The first gap of a non-separable two-dimensional optical lattice, without searching the zone

An atom in the infinite continuum has H = −(∂x² + 1.5∂y²) + V, of period 2π in each coordinate, with

V = −2 C₁ − 2 C₂ − 1.5 C₃ − 3 C₄
C₁ = cos x
C₂ = cos y
C₃ = cos x cos y
C₄ = cos 2x cos y

All quantities are dimensionless, and Eₙ(k) is the nth Bloch level. Bound Δ = min E₂(k) − max E₁(k).

Bounds are rounded outwards (lower ones down, upper ones up). Percentages and bounds on Δ come from the printed numbers.

First compare with separable potentials. For factors in [−1, 1], a product falls short of 1 by at most the sum of their shortfalls, and is at most the mean of their squares. Both bounds are exact at the origin:

−1 + cos x + cos y ≤ C₃ ≤ 1/2 + (1/4) cos 2x + (1/4) cos 2y
−1 + cos 2x + cos y ≤ C₄ ≤ 1/2 + (1/4) cos 4x + (1/4) cos 2y
V ≥ V₋ = −2.25 − 2 cos x − 0.375 cos 2x − 0.75 cos 4x − 2 cos y − 1.125 cos 2y
V ≤ V₊ = 4.5 − 3.5 cos x − 3 cos 2x − 6.5 cos y

Their bands are sums of one-dimensional bands, whose edges are periodic or antiperiodic levels. Leaving out the constants:

axis | V₋: band 1 starts above | V₋: band 2 starts above | V₊: band 1 ends below
x | −1.251 | 0.746 | −3.939
y | −1.250 | 1.207 | −4.390

So E₁ ≤ 4.5 − 3.939 − 4.39 = −3.829 and, exciting along x, E₂ ≥ −2.25 + 0.746 − 1.25 = −2.754. That proves Δ ≥ 1.075.

Next put walls at x, y = ±π. Every Bloch state is allowed by free (Neumann) walls, and every state within hard (Dirichlet) walls obeys any Bloch condition. So at all k, E₂ is at least the second free level N₂, and E₁ at most the first hard level D₁. The box's states separate by parity. Term by term, V ≥ v = −(2×1 + 2×1 + 1.5×1 + 3×1) = −8.5.

The factor cosⁿ(x/2) vanishes on the walls, and has ⟨−∂x²⟩ = n²/(8n − 4) and ⟨cos hx⟩ = n!²/[(n − h)!(n + h)!]. The product with n = 8 and 4 has kinetic energy 16/15 + 6/7, and ⟨C₁⟩ = 8/9, ⟨C₂⟩ = 4/5, ⟨C₃⟩ = 32/45 and ⟨C₄⟩ = 112/225. So D₁ ≤ −4.013, which with the bound from V₋ gives Δ ≥ 1.259.

N₂ is the least of the second all-even free level and the other parities' lowest ones.

In large bases of sines and cosines, Ritz's method and a Schur complement, with V ≥ −8.5 on the omitted functions, give:

walls | first function | its energy | lowest level | second level
free | 1 | 0 | [−4.068, −4.067] | [0.808, 0.809]
free | sin(y/2) | 1.375 | [−0.70331, −0.70330] | –
free | sin(x/2) | 1.25 | [−0.201, −0.200] | –
free | sin(x/2) sin(y/2) | 2.25 | [1.208, 1.209] | –
hard | cos(x/2) cos(y/2) | −1.75 | [−4.06522, −4.06521] | –

So N₂ ≥ −0.70331, from the sin(y/2) level, D₁ ≤ −4.06521, and Δ ≥ 3.36190. Conversely, E₂ ≤ −0.70330 at k = (0, 1/2) and E₁ ≥ −4.06522 at (1/2, 1/2), so Δ ≤ 3.36192. Reflected in the walls, a box's states are Bloch states, and here the walls lose nothing within the precision. Smaller bases, with at least one function for each level, fall short of that upper bound on Δ as follows.

kinetic energy up to | free functions | N₂ ≥ | D₁ ≤ | Δ ≥ | relative shortfall | time
1 | 5 | −7.23 | −1.74 | −5.49 | 263% | 12 ms
2.5 | 10 | −6.12 | −1.74 | −4.38 | 230% | 28 ms
5 | 17 | −3.18 | −3.28 | 0.10 | 97% | 18 ms
10 | 33 | −1.22 | −3.96 | 2.74 | 18% | 14 ms
20 | 60 | −0.706 | −4.055 | 3.349 | 0.38% | 18 ms
40 | 117 | −0.70332 | −4.06519 | 3.36187 | 0.0015% | 32 ms

Moving one pair of walls to 0 and 2π gives N₂ ≥ −4.067 and D₁ ≤ −0.154 for x; N₂ ≥ −4.066 and D₁ ≤ −0.701 for y. Each of these fails to separate the bands.